Closed-walk bounds for the Kitaev model on a modulated square-octagon lattice, K = (2, 1, 3)

Spins 1/2, with their three Pauli matrices Γ, sit on an infinite square-octagon lattice with a periodic pattern of couplings. Its 2D cell has four sites (A1 to A4), and A3(1,0) is A3 shifted by (1,0) cells. Each cell's six bonds form three symmetry classes:
class 1, K₁ = 2: A1–A2, A3–A4 (making dimers)
class 2, K₂ = 1: A1–A4, A2–A3 (making dimers)
class 3, K₃ = 3: A1–A3(1,0), A2–A4(0,1) (making dimers)
A site uses a different Γ for each of its bonds in H = Σ K ΓᵢΓⱼ. Bound the ground-state energy per site, e, without assuming a flux sector.

Bounds are rounded outwards (lower ones down, upper ones up), and any percentage after “over” down. Gaps come from the printed bounds.

Kitaev's mapping turns H into free Majorana fermions with conserved bond signs uᵢⱼ = −uⱼᵢ = ±1. For the best signs, e = −⟨|ε|⟩/2, averaged over the eigenvalues ε of Mᵢⱼ = iKuᵢⱼ. Row sums show |ε| ≤ 6. The moments μₙ = ⟨εⁿ⟩ count closed walks, and odd loops cancel against their reverses. Let w₁, w₂ be the mean product of iu around these loops, from −1 (π flux) to 1:
w₁: A1–A2–A3–A4, one square a cell
w₂: A1–A2–A4(0,1)–A1(0,1)–A3(1,1)–A4(1,1)–A2(1,0)–A3(1,0), one octagon a cell
With ΣK² = 14 at A1,
  μ₂ = 14
  μ₄ = 294 + 8w₁
  μ₆ = 7076 + 552w₁
  μ₈ = 182214 + 25808w₁ + 1296w₂

Cauchy–Schwarz gives e ≥ −√μ₂/2 ≥ −1.8709. An even polynomial that touches t = |ε| from above at 2 and 5 uses more:
  5900 + 2211t² − 68t⁴ + t⁶ − 6860t = (t − 2)²(t − 5)²(59 + 14t + t²) ≥ 0.
Averaging gives 6860⟨|ε|⟩ ≤ 23938 + 8w₁, which is at most 23946, at w₁ = 1. So e ≥ −11973/6860 > −1.7454.

For a trial sector, take u = 1 along each bond as listed. Then w₁ = −1 and w₂ = −1, and this sector has μ₄ = 286 and μ₆ = 6524. Hölder's inequality gives e ≤ −√(μ₂³/μ₄)/2 ≤ −1.5487, and polynomials under |ε| of degree 8, 12, 16, 20 and 60 give −1.6748, −1.7054, −1.7177, −1.7223 and −1.7263. An uncertified band sum is −1.7264.

Any even polynomial above |ε| on [0, 6] bounds e from below once every loop is given its worst flux. A linear program picks one of each degree, and Sturm's theorem checks it. The last two columns describe the uncertified optimum, and like the gap they use the loop relations.
degree | loop types | e ≥ | with loop relations | relative gap to −1.7263 | touches at t | w₁, w₂
2 | 0 | −1.8709 | −1.8709 | 8.4% | 3.7 | –
4 | 1 | −1.7976 | −1.7976 | 4.1% | 3.1, 6.0 | −1
6 | 1 | −1.7431 | −1.7431 | 0.97% | 2.2, 4.9 | −0.54
8 | 2 | −1.7377 | −1.7377 | 0.66% | 2.0, 4.7, 6.0 | −1, −1
10 | 5 | −1.7315 | −1.7314 | 0.30% | 1.7, 3.8, 5.0 | −0.98, −0.98
12 | 8 | −1.7301 | −1.7300 | 0.21% | 1.7, 3.5, 4.9, 6.0 | −1, −1
14 | 15 | −1.7289 | −1.7278 | 0.087% | 1.5, 2.9, 4.6, 5.2 | −0.98, −0.98
16 | 34 | −1.7285 | −1.7275 | 0.070% | 1.4, 2.7, 4.4, 5.1, 6.0 | −1, −1
18 | 74 | −1.7283 | −1.7270 | 0.041% | 1.3, 2.6, 4.0, 4.8, 5.2 | −0.99, −0.99
20 | 163 | −1.7282 | −1.7269 | 0.035% | 1.3, 2.4, 3.5, 4.6, 5.1, 6.0 | −1, −1
The 15268 loop relations at degree 20 are among the linear inequalities that follow when two loops' signs fix that of a third.

The best lower bound is the table's entry for degree 20 with loop relations, from a separate polynomial that isn't printed. So −1.7269 ≤ e ≤ −1.7263. At degree 20 with the loop relations, w₁ ≥ −0.84 would force e ≥ −1.7262, so over 92% of those squares have π flux; and w₂ ≥ −0.91 would force e ≥ −1.7262, so over 95% of those octagons have π flux.